Enclosing the natural occupation numbers of CN⁻

CN⁻ has a bond of 1.17 Å, with z pointing from C to N. Ĥ is the Coulomb Hamiltonian of 10 electrons (4 more are frozen) in 8 orbitals: 3σ² 4σ² 1π⁴ 5σ² of Hartree–Fock (RHF) in aug-cc-pVDZ, and the 3 virtual combinations closest to the STO-3G space. Its rounded integrals define a finite-basis problem, not the continuum one. Energies are in mEh, with totals counted from E(RHF) = −92.324 Eh. The Fock levels are 3σ −933 (59% on N), 4σ −341 (75% on N), 1π −195 (60% on N), 5σ −192 (78% on C), 2π 607 (60% on C) and 6σ 1384 (56% on C). Percentages are uncertified weights of orbitals on atoms and, below, of vectors in excitations i → a of the RHF determinant (only the largest are listed).

ψ is the lowest of 328 ¹A₁ states (in C₂v), and n₁ ≥ … ≥ n₈ are the eigenvalues of its spin-summed one-electron density matrix. Given sharp floors L under its energy and β under the next level, bound them from the energies E and occupations of trial states φ: Ritz vectors in the Hartree–Fock determinant's Krylov spaces. Bounds are rounded outwards. Widths are taken from the printed bounds; other table entries, intermediate steps and diagnostics use unrounded values.

As an exception, sums of occupations come from their rounded bounds. The margin (±) from Weyl's inequality is rounded up.

The second ¹A₁ level (96% 1π → 2π), rounded down, is β = 304. A verified Cholesky factorization of Ĥ − β plus a rank-one term proves that only ψ lies below it (this step needs the whole matrix, and is not timed below). A converged Temple bound gives L ≈ −110.251. By Eckart, the angle between φ and ψ has sin²θ ≤ (E − L)/(β − L). Half of any orbital's occupation is a probability, sin²α, and no measurement separates two states by more than their angle, so α moves by at most θ. By min–max this holds for each n_k.

Krylov 4 lies 1.3402 above L, so θ ≤ arcsin √(1.3402/414.251) < 0.05692. Its n₆ = 0.0509 has α = 0.1602, so ψ's lies between 2 sin²(0.1602 − θ) and 2 sin²(0.1602 + θ), in [0.021, 0.093]. Its n₅ = 1.9556 has α = 1.4212, so ψ's lies between 2 sin²(1.4212 − θ) and 2 sin²(1.4212 + θ), in [1.915, 1.983]. Weyl's inequality with the trace distance gives only n₆ = 0.0509 ± 0.114, which does not even prove it positive. The last column divides by the uncertified true n₆ = 0.0552.
φ | dimension | ms to find φ | E − L | θ ≤ | true θ (uncertified) | n₅ of φ | of ψ | n₆ of φ | of ψ | width/n₆
RHF | 1 | <0.1 | 110 | 0.543 | 0.25 | 2 | [1.467, 2] | 0 | [0, 0.533] | 9.7
Krylov 2 | 2 | 0.7 | 18.6 | 0.214 | 0.11 | 1.9771 | [1.801, 2] | 0.0245 | [0, 0.203] | 3.7
Krylov 4 | 4 | 1 | 1.34 | 0.0570 | 0.033 | 1.9556 | [1.915, 1.983] | 0.0509 | [0.021, 0.093] | 1.3
Krylov 6 | 6 | 2 | 0.141 | 0.0185 | 0.013 | 1.9524 | [1.940, 1.963] | 0.0550 | [0.043, 0.068] | 0.45
Krylov 8 | 8 | 2 | 0.0154 | 0.00610 | 0.0035 | 1.9520 | [1.9481, 1.9557] | 0.0553 | [0.0513, 0.0594] | 0.15
Krylov 12 | 12 | 3 | 6.52×10⁻⁵ | 0.000397 | 0.00025 | 1.9518 | [1.95160, 1.95210] | 0.0553 | [0.05499, 0.05552] | 0.0096

With Krylov 12's θ ≤ 0.000397:
occupation | φ's natural orbital | in φ | α | in ψ
n₁ | 52% 3σ | 1.99681 | 1.53083 | [1.99674, 1.99687]
n₂ | 75% 4σ | 1.98750 | 1.49167 | [1.98737, 1.98763]
n₃ | 61% 5σ | 1.98382 | 1.48073 | [1.98367, 1.98397]
n₄, n₅ | 100% 1π | 1.95185 | 1.41500 | [1.95160, 1.95210]
n₆, n₇ | 100% 2π | 0.05525 | 0.16699 | [0.05499, 0.05552]
n₈ | 100% 6σ | 0.01767 | 0.09413 | [0.01751, 0.01782]

The weak occupations, from n₆ on, add up to [0.1274, 0.1289], while 10 less the others gives [0.1273, 0.1291]. Between 0.02 and 1.98, a common rule for choosing active orbitals, lie n₄ to n₇, and provably no others. Lowering L by 0.1 would widen n₆ to [0.045, 0.066], by 1 to [0.027, 0.092] and by 10 to [0.0003, 0.1993].

Varying C–N, with new orbitals, Krylov 12 gives:
C–N | E − L | β − L | θ ≤ | n₅ of φ | of ψ | n₆ of φ | of ψ
1.17 Å | 6.52×10⁻⁵ | 414 | 0.000397 | 1.9518 (1π) | [1.95160, 1.95210] | 0.0553 (2π) | [0.05499, 0.05552]
1.40 Å | 0.000243 | 289 | 0.000918 | 1.9252 (1π) | [1.9244, 1.9259] | 0.0838 (2π) | [0.0830, 0.0846]
1.60 Å | 0.00167 | 216 | 0.00279 | 1.8960 (1π) | [1.8934, 1.8985] | 0.1144 (2π) | [0.1117, 0.1170]
1.90 Å | 0.0326 | 144 | 0.0151 | 1.8420 (1π) | [1.825, 1.858] | 0.1696 (2π) | [0.153, 0.187]

So n₆ rises at each step from 1.17 Å to 1.90 Å.